30 strictly correlated electrons in an exponential dot

In the continuous plane, 30 electrons have a density ρ ∝ exp(−2r). Pairs at distance d repel with w = 1/d. V is the least mean repulsion of any plan, a joint distribution of the 30 positions with density ρ.

Bounds on V are rounded outwards (lower ones down, upper ones up), and percentages come from the printed numbers unless stated otherwise.

A first bound uses only ∫r²ρ = 30·1.5 = 45. As Σ_{i<j} d² = 30Σ|r_i|² − |Σr_i|², the mean d² of the 435 pairs is at most (2/29)·45 ≈ 3.103, and since w is falling and convex in d², V is at least 435 times w at that d²: V ≥ 246.

Upper bounds. The mean number N(r) within r is 1, 2, … at r = 0.142, 0.209, 0.266, 0.317, 0.366, 0.412, 0.458, 0.503, 0.549, 0.594, 0.641, 0.688, 0.737, 0.787, 0.839, 0.894, 0.951, 1.01, 1.08, 1.14, 1.22, 1.30, 1.39, 1.50, 1.62, 1.76, 1.94, 2.20, 2.62. Cut ρ into 3000 thin annuli of equal weight, deal them into 100 equally likely configurations, optimize each one's angles and rotate it at random. Placing electrons at N(r) = t, 1 + t, 2 + t, … for 0 < t < 1 gives V ≤ 417.53, the zigzag t, 2 − t, 2 + t, 4 − t, 4 + t, … gives 417.05, and annealing the deal gives 416.61 (17 s).

Lower bounds. Suppose w ≥ g = u(r) + u(r′) + Σ_{l≤L} K_l(r, r′) cos lθ at all radii and mutual angles θ, where each kernel K_l is positive semidefinite. Summed over all pairs and self-pairs, its term is a sum of squared multipole moments, which average at least those of ρ (zero for l > 0). So V ≥ 29∫ρu + ½∬ρρK₀ − ½Σ∫ρK_l(r, r). A semidefinite program finds g in 22 radial splines, and interval arithmetic checks it everywhere, lowering it slightly where needed. Gaps to the best plan are relative to its repulsion:
L | unknowns | V ≥ | gap | time | g at r = r′ = 0.84
0 | 253 | 285.54 | 31% | 3 s | 0.595
1 | 506 | 363.40 | 13% | 10 s | 0.840 + 0.369 cos θ
2 | 759 | 392.78 | 5.7% | 12 s | 0.985 + 0.581 cos θ + 0.192 cos 2θ
3 | 1012 | 405.72 | 2.6% | 15 s | 1.088 + 0.749 cos θ + 0.328 cos 2θ + 0.122 cos 3θ
4 | 1265 | 411.68 | 1.2% | 18 s | 1.157 + 0.850 cos θ + 0.413 cos 2θ + 0.191 cos 3θ + 0.067 cos 4θ
6 | 1771 | 415.67 | 0.23% | 31 s | 1.242 + 0.991 cos θ + 0.529 cos 2θ + 0.287 cos 3θ + 0.147 cos 4θ + 0.065 cos 5θ + 0.021 cos 6θ
8 | 2277 | 416.25 | 0.086% | 35 s | 1.280 + 1.057 cos θ + 0.586 cos 2θ + 0.336 cos 3θ + 0.187 cos 4θ + 0.098 cos 5θ + 0.045 cos 6θ + 0.017 cos 7θ + 0.004 cos 8θ
12 | 3289 | 416.29 | 0.077% | 76 s | 1.284 + 1.064 cos θ + 0.592 cos 2θ + 0.342 cos 3θ + 0.192 cos 4θ + 0.102 cos 5θ + 0.049 cos 6θ + 0.020 cos 7θ + 0.006 cos 8θ + 0.001 cos 9θ
Terms of g under 0.0005 in size are left out.

So 416.29 ≤ V ≤ 416.61. What follows is uncertified. In the best plan, multipole fluctuations account for 3% of the unrounded gap (l = 1), 2% (l = 2), 3% (l = 4) and 3% (l = 5). The rest is any other l, w − g on the plan's pairs, and discretization.

The bound's derivative approximates the Kantorovich potential v = δV/δρ; a trap −v would balance the repulsion. The last three columns are averages over the best plan, for an electron at r and for the count within r:
r | N(r) | ρ | v − v(3.6) | r² × outward force | distance to nearest neighbour | count's variance
0.06 | 0.20 | 17 | 39.1 | 0.03 | 0.27 | 0.2
0.11 | 0.63 | 15 | 38.6 | 0.16 | 0.27 | 0.2
0.31 | 3.86 | 10 | 34.5 | 2.40 | 0.29 | 0.3
0.46 | 7.05 | 7.6 | 30.7 | 5.47 | 0.33 | 0.5
0.6 | 10.12 | 5.8 | 27.2 | 8.85 | 0.37 | 0.5
0.76 | 13.47 | 4.2 | 23.4 | 12.81 | 0.43 | 0.6
0.93 | 16.64 | 3.0 | 19.8 | 16.87 | 0.48 | 0.4
1.1 | 19.36 | 2.1 | 16.7 | 20.40 | 0.55 | 0.5
1.4 | 23.07 | 1.2 | 12.3 | 24.88 | 0.67 | 0.8
1.8 | 26.23 | 0.52 | 8.12 | 27.96 | 0.90 | 0.3
2.9 | 29.38 | 0.058 | 1.99 | 29.78 | 1.7 | 0.2
3.6 | 29.82 | 0.014 | 0 | 29.54 | 2.3 | 0.1

How closely the rounded series for g follow w at r = r′ = 0.84 (rounded and not yet lowered, they can slightly exceed it):
θ | w | L = 1 | L = 2 | L = 4 | L = 12
15° | 4.560 | 1.196 | 1.712 | 2.504 | 3.180
30° | 2.300 | 1.160 | 1.584 | 2.066 | 2.248
45° | 1.555 | 1.101 | 1.396 | 1.556 | 1.551
60° | 1.190 | 1.025 | 1.180 | 1.151 | 1.188
75° | 0.978 | 0.936 | 0.969 | 0.918 | 0.978
90° | 0.842 | 0.840 | 0.793 | 0.811 | 0.841
105° | 0.750 | 0.744 | 0.668 | 0.748 | 0.751
120° | 0.687 | 0.656 | 0.599 | 0.683 | 0.688
150° | 0.616 | 0.520 | 0.578 | 0.594 | 0.616
180° | 0.595 | 0.471 | 0.596 | 0.596 | 0.594

Each program's dual is a relaxed pair distribution. In any plan 30 + 2⟨Σ_{i<j} cos lθ⟩ is a mean square, but these distributions need to keep it nonnegative only for l ≤ L:
l | L = 1 | L = 2 | L = 4 | L = 12 | plan
1 | 0.3 | 0.3 | 0.2 | 0.4 | 0.3
2 | −826 | 1.2 | 0.7 | 0.9 | 0.3
3 | 115 | −795 | 2.1 | 1.3 | 1.8
4 | 858 | 144 | 6 | 8 | 4
5 | −107 | 79 | −648 | 1.6 | 2.3
6 | −754 | 781 | 176 | 18 | 18